The one-dimensional soft-Coulomb model of H–He–H

Four electrons on a continuous line repel by w(r) = 1/√(r² + 2.25), in atomic units. Fixed nuclei of charges 1, 2 and 1 at x = −2.75, 1.25 and 2.75 attract each with v(x) = −1/√((x + 2.75)² + 2.25) − 2/√((x − 1.25)² + 2.25) − 1/√((x − 2.75)² + 2.25). E is the lowest singlet. Nuclear repulsion is not included.

Bounds, including those on v and orbital energies, are rounded outwards (lower ones down, upper ones up). Gaps come from the printed numbers.

Cutting the line at ±17 with Neumann conditions can only lower E, and v ≥ −0.247 outside. With one, two, three or four electrons out there, their repulsion dropped and the rest bounded as below, the energy is at least −3.691 − 0.247 = −3.938, −3.018 − 2 × 0.247 = −3.512, −1.766 − 3 × 0.247 = −2.507 or −4 × 0.247 = −0.988. So a lower bound for |x| < 17 holds on the whole line, up to −3.938.

At the nuclei, v(−2.75) = −2/3 − 2/√18.25 − 1/√32.5 = −1.310, v(1.25) = −1/√18.25 − 4/3 − 1/√4.5 = −2.039 and v(2.75) = −1/√32.5 − 2/√4.5 − 2/3 = −1.785. Inside the cuts, orbitals 1 to 6 have energies of at least −1.766, −1.324, −1.084, −0.834, −0.637, −0.497. Dropping w gives E ≥ −2 × 1.766 − 2 × 1.324 = −6.180.

A preliminary trial state gives E ≤ −3.99. Bazley's inequality w ≥ P[P(w + c)⁻¹P]⁻¹P − c holds for any projection P and shift c > 0. If P keeps the orbital products with energy under the cutoff −3.99 + 6c, all others stay at or above −3.99, and a finite matrix gives the bound. Projected singly, the pairs in the orbitals (1,1,2,2), even or odd under exchange, would trade means for harmonic means:
pair | number | ⟨w⟩ | 1/⟨1/(w + 0.05)⟩ − 0.05
(1,1) even | 1 | 0.531 | 0.501
(1,2) odd | 3 | 0.411 − 0.059 ≈ 0.352 | 0.322
(1,2) even | 1 | 0.411 + 0.059 ≈ 0.470 | 0.420
(2,2) even | 1 | 0.402 | 0.333
First order is about −6.180 + 0.531 + 3 × 0.352 + 0.470 + 0.402 ≈ −3.721. The cutoff −3.69 keeps 301 singlets and gives −3.999. The best trial state's main configurations in the first eight orbitals have these uncertified weights.
orbitals | energy | in that matrix's lowest state | in the best trial state
(1,1,2,2) | −2 × 1.766 − 2 × 1.324 = −6.180 | 0.4479 | 0.4466
(1,1,2,4) | −2 × 1.766 − 1.324 − 0.834 = −5.690 | 0.2316 | 0.2313
(1,1,2,3) | −2 × 1.766 − 1.324 − 1.084 = −5.940 | 0.1877 | 0.1877
(1,2,2,3) | −1.766 − 2 × 1.324 − 1.084 = −5.498 | 0.0394 | 0.0399
(1,1,3,3) | −2 × 1.766 − 2 × 1.084 = −5.700 | 0.0161 | 0.0158
(1,1,3,4) | −2 × 1.766 − 1.084 − 0.834 = −5.450 | 0.0123 | 0.0125
(1,1,2,6) | −2 × 1.766 − 1.324 − 0.497 = −5.353 | 0.0121 | 0.0120
all others | – | 0.0529 | 0.0542

Rayleigh–Ritz with walls at ±17 gives upper bounds, and gaps are relative to w's effect, 2.18.
c | cutoff | Neumann states | lower | upper | gap | time
0.05 | −3.69 | 301 | −3.9989 | −3.9955 | 0.16% | 0.27 s
0.2 | −2.79 | 1161 | −3.99676 | −3.99593 | 0.038% | 1.7 s
So −3.99676 ≤ E ≤ −3.99593. Removing electrons in turn (the least spin is lowest, by Lieb–Mattis) leaves [H–He–H]⁺ in [−3.69039, −3.69013], costing 0.30554 to 0.30663, then [H–He–H]²⁺ in [−3.01789, −3.01788], costing 0.67224 to 0.67251, then [H–He–H]³⁺ in [−1.76522, −1.76521], costing 1.25266 to 1.25268.

Moving the three nuclei gives:
spacings | nuclear repulsion | that plus E
3, 0.5 | 2w(0.5) + 2w(3) + w(3.5) = 2.1238 | [−2.2012, −2.1995]
3.5, 1 | 2w(1) + 2w(3.5) + w(4.5) = 1.8454 | [−2.3185, −2.3171]
4, 1.5 | 2w(1.5) + 2w(4) + w(5.5) = 1.586385 | [−2.41038, −2.40954]
4.5, 2 | 2w(2) + 2w(4.5) + w(6.5) = 1.3715 | [−2.4640, −2.4621]
5.5, 3 | 2w(3) + 2w(5.5) + w(8.5) = 1.0630 | [−2.4998, −2.4968]
The total falls at each step outwards.